A strict-correlation bound on the ground state of three electrons hopping on 7 sites of a triangular lattice

A finite lattice model has three spin-polarized electrons, at most one per site. Along two unit vectors at 60°, the sites are A (1,0), B (0,1), C (1,1), D (2,1), E (0,2), F (1,2), G (2,2):

   A
  B C D
   E F G

The gate-screened pair energy 100(1/r − 1/√(r² + 9)) is rounded to w = 68, 29, 22, 13 at squared distances r² = 1, 3, 4, 7. A trap 3r² around C gives the rounded site energies v = A 3, B 3, C 0, D 3, E 3, F 3, G 9. With n_i counting the particles on site i, the Hamiltonian is Ĥ = T + Σ v_i n_i + W, where W is the total repulsion and T hops with amplitude −t = −30 along the bonds AB, AC, BC, BE, CD, CE, CF, DF, DG, EF, FG. E₀ is its lowest eigenvalue.

Bounds are rounded outwards (lower ones down, upper ones up). Gaps come from the printed numbers.

The pair energies are
   B  C  D  E  F  G
A 68 68 29 29 22 13
B    68 22 68 29 13
C       68 68 68 29
D          29 68 68
E             68 22
F                68

Upper bounds. Without hopping, the best configuration (list of occupied sites) is AEG, with repulsion 29 + 13 + 22 = 64 and site energy 15, so E₀ ≤ 79. A trial vector from diagonalizing 35 states gives E₀ ≤ −32.48, with ⟨n⟩ = A 0.77, B 0.27, C 0.19, D 0.32, E 0.65, F 0.26, G 0.54. Gaps are relative to the 111.48 that hopping gains.

Lower bounds. For any potential u, Ĥ = (T + Σ (v_i + u_i) n_i) + (W − Σ u_i n_i). The first part describes free fermions, and is at least the sum of its lowest filled levels, which are rounded down here. The second is classical, and is at least its minimum over the 35 configurations.
1. Take u = 0. The filled levels sum to −99.37 − 43.49 − 2.77 = −145.63. The classical minimum is 64, at AEG. So E₀ ≥ −81.63 (gap 44%).
2. Take u = −v, which leaves bare hopping. The filled levels sum to −101.83 − 47.79 − 6.04 = −155.66. The classical minimum is 64 + 15 = 79, at AEG. So E₀ ≥ −76.66 (gap 40%).
3. Take the mean field of the trial occupations, Σ_{j≠i} w_ij ⟨n_j⟩, rounded and shifted: u = (0, 59, 98, 42, 20, 68, 1). The filled levels sum to −50.67 − 18.69 + 10.52 = −58.84. The classical minimum is 165 − 225 = −60, at BCF. So E₀ ≥ −118.84 (gap 77%).
4. Maximize over u, which is Kohn–Sham theory with the strictly correlated functional, and round: u = (23, 30, 69, 23, 30, 55, 0). The filled levels sum to −59.59 − 21.14 + 23.84 = −56.89. The classical minimum is 119 − 108 = 11, at ABF (tied with ACF, ADE, AEF, AEG, BCF, BCG and BDF). So E₀ ≥ −45.89 (gap 12%).

Before u is rounded, mixtures of the free ground states and of the classical minima share one density, A 0.70, B 0.35, C 0.22, D 0.33, E 0.61, F 0.26, G 0.54 (uncertified; rounding makes them total 3.01). The determinant of the filled levels is itself a trial state, with energy at most −30.4. The gap of 13.41 has two sources: the trial vector lies 1.81 above step 4's sum of levels and 11.60 above its classical minimum. Eight of the vector's likeliest configurations are
configuration | repulsion W | Σu | W − Σu above its minimum | probability
AEG | 29 + 13 + 22 = 64 | 53 | 0 | 0.235
ADE | 29 + 29 + 29 = 87 | 76 | 0 | 0.153
AEF | 29 + 22 + 68 = 119 | 108 | 0 | 0.072
ACG | 68 + 13 + 29 = 110 | 92 | 7 | 0.066
AFG | 22 + 13 + 68 = 103 | 78 | 14 | 0.059
BEG | 68 + 13 + 22 = 103 | 60 | 32 | 0.057
ABG | 68 + 13 + 13 = 94 | 53 | 30 | 0.047
BDE | 22 + 68 + 29 = 119 | 83 | 25 | 0.041

Changing the hopping, with u optimized anew and each gap relative to that hopping's gain:
t | E₀ ≥, with u = 0 | E₀ ≥, best u | E₀ ≤ | gap
1 | 66.7 | 78.632 | 78.788 | 74%
5 | 47.4 | 69.79 | 73.43 | 65%
15 | −4.0 | 27.22 | 37.94 | 26%
30 | −81.7 | −45.89 | −32.48 | 12%
50 | −185.4 | −147.38 | −132.49 | 7.0%
100 | −444.7 | −404.79 | −388.57 | 3.5%